Symmetry sectors of the Hubbard model on the complete graph of five sites

The bonds ⟨ij⟩ are 1–2, 1–3, 1–4, 1–5, 2–3, 2–4, 2–5, 3–4, 3–5, 4–5. N electrons hop with amplitude −t, and a doubly occupied site costs U. Enclose the lowest eigenvalue E₀, and find its symmetry, for
  (a) N = 2; t = 1; U = −4
  (b) N = 2; t = −1; U = 2

The distance from E₀ to the levels of any other sector is rounded down.

(a) Label an empty site 0 and a full one 2, and order the creation operators by site, ↑ before ↓. A symmetry relabels them, and reordering gives a sign. Take Sᶻ = 0, which every multiplet has. Split the 25 states by their signs under the site swap (1 2)(3 4), the site swap (1 3)(2 4) and ↑ ↔ ↓. In a sector, the amplitudes of a few configurations fix the rest, and each row below gives Hψ at one of them.

Sector (+ + +), on ↑000↓: one level, −3.

Sector (+ + −), on 20000, ↑↓000, ↑0↓00, ↑00↓0, ↑000↓, 00002: [[−4, −2, −2, −2, −2, 0], [−2, 0, −2, −2, −2, 0], [−2, −2, 0, −2, −2, 0], [−2, −2, −2, 0, −2, 0], [−1, −1, −1, −1, −3, −1], [0, 0, 0, 0, −8, −4]]. Its characteristic polynomial is x⁶ + 11x⁵ − 144x³ + 128x² + 144x − 64 = (x − 2)²(x² + 5x − 2)(x² + 10x + 8). The factor x² + 10x + 8 first vanishes at −5 − √17 ≈ −9.12 and x² + 5x − 2 first vanishes at −5/2 − √33/2 ≈ −5.37. The lowest root is −5 − √17 ≈ −9.1231.

Sector (+ − +), on ↑0↓00, ↑00↓0, ↑000↓: [[0, −2, −2], [−2, 0, −2], [−1, −1, 1]]. Each diagonal entry, less the sizes of the rest of its row, gives the start of a Gershgorin disc: −4, −4, −1. So no level is below −4.

Sector (+ − −), on 20000, ↑↓000, ↑000↓: [[−4, −2, −2], [−2, 0, −2], [−1, −1, 1]]. Gershgorin's discs start at −8, −4, −1. So no level is below −8.

Sector (− + +), on ↑↓000, ↑00↓0, ↑000↓: [[0, −2, −2], [−2, 0, −2], [−1, −1, 1]]. Gershgorin's discs start at −4, −4, −1. So no level is below −4.

Sector (− + −), on 20000, ↑0↓00, ↑000↓: [[−4, −2, −2], [−2, 0, −2], [−1, −1, 1]]. Gershgorin's discs start at −8, −4, −1. So no level is below −8.

Sector (− − +), on ↑↓000, ↑0↓00, ↑000↓: [[0, −2, −2], [−2, 0, −2], [−1, −1, 1]]. Gershgorin's discs start at −4, −4, −1. So no level is below −4.

Sector (− − −), on 20000, ↑00↓0, ↑000↓: [[−4, −2, −2], [−2, 0, −2], [−1, −1, 1]]. Gershgorin's discs start at −8, −4, −1. So no level is below −8.

So E₀ = −5 − √17 ≈ −9.1231, in sector (+ + −). Every level of the other sectors is at least 1.12 higher. Under ↑ ↔ ↓, total spin S has the sign (−1)^(N/2 − S), and only S = 0 and 1 occur. The spin is 0.

(b) Split the 25 states by their signs under the site swap (1 2)(3 4), the site swap (1 3)(2 4) and ↑ ↔ ↓.

Sector (+ + +), on ↑000↓: one level, 3.

Sector (+ + −), on 20000, ↑↓000, ↑0↓00, ↑00↓0, ↑000↓, 00002: [[2, 2, 2, 2, 2, 0], [2, 0, 2, 2, 2, 0], [2, 2, 0, 2, 2, 0], [2, 2, 2, 0, 2, 0], [1, 1, 1, 1, 3, 1], [0, 0, 0, 0, 8, 2]]. Its polynomial is x⁶ − 7x⁵ − 24x⁴ + 64x³ + 256x² + 240x + 64 = (x − 4)(x + 1)(x + 2)²(x² − 8x − 4). The factor x² − 8x − 4 first vanishes at 4 − 2√5 ≈ −0.47. The lowest root is −2.

Sector (+ − +), on ↑0↓00, ↑00↓0, ↑000↓: [[0, 2, 2], [2, 0, 2], [1, 1, −1]]. Its polynomial is x³ + x² − 8x − 12 = (x − 3)(x + 2)². The lowest root is −2.

Sector (+ − −), on 20000, ↑↓000, ↑000↓: [[2, 2, 2], [2, 0, 2], [1, 1, −1]]. Its polynomial is x³ − x² − 10x − 8 = (x − 4)(x + 1)(x + 2). The lowest root is −2.

Sector (− + +), on ↑↓000, ↑00↓0, ↑000↓: [[0, 2, 2], [2, 0, 2], [1, 1, −1]]. Its polynomial is that of (+ − +).

Sector (− + −), on 20000, ↑0↓00, ↑000↓: [[2, 2, 2], [2, 0, 2], [1, 1, −1]]. Its polynomial is that of (+ − −).

Sector (− − +), on ↑↓000, ↑0↓00, ↑000↓: [[0, 2, 2], [2, 0, 2], [1, 1, −1]]. Its polynomial is that of (+ − +).

Sector (− − −), on 20000, ↑00↓0, ↑000↓: [[2, 2, 2], [2, 0, 2], [1, 1, −1]]. Its polynomial is that of (+ − −).

So E₀ = −2, in sectors (+ + −), (+ − +), (+ − −), (− + +), (− + −), (− − +) and (− − −). Every level of the other sector is at least 5.00 higher. A bound from the fully symmetric sector alone would have been false.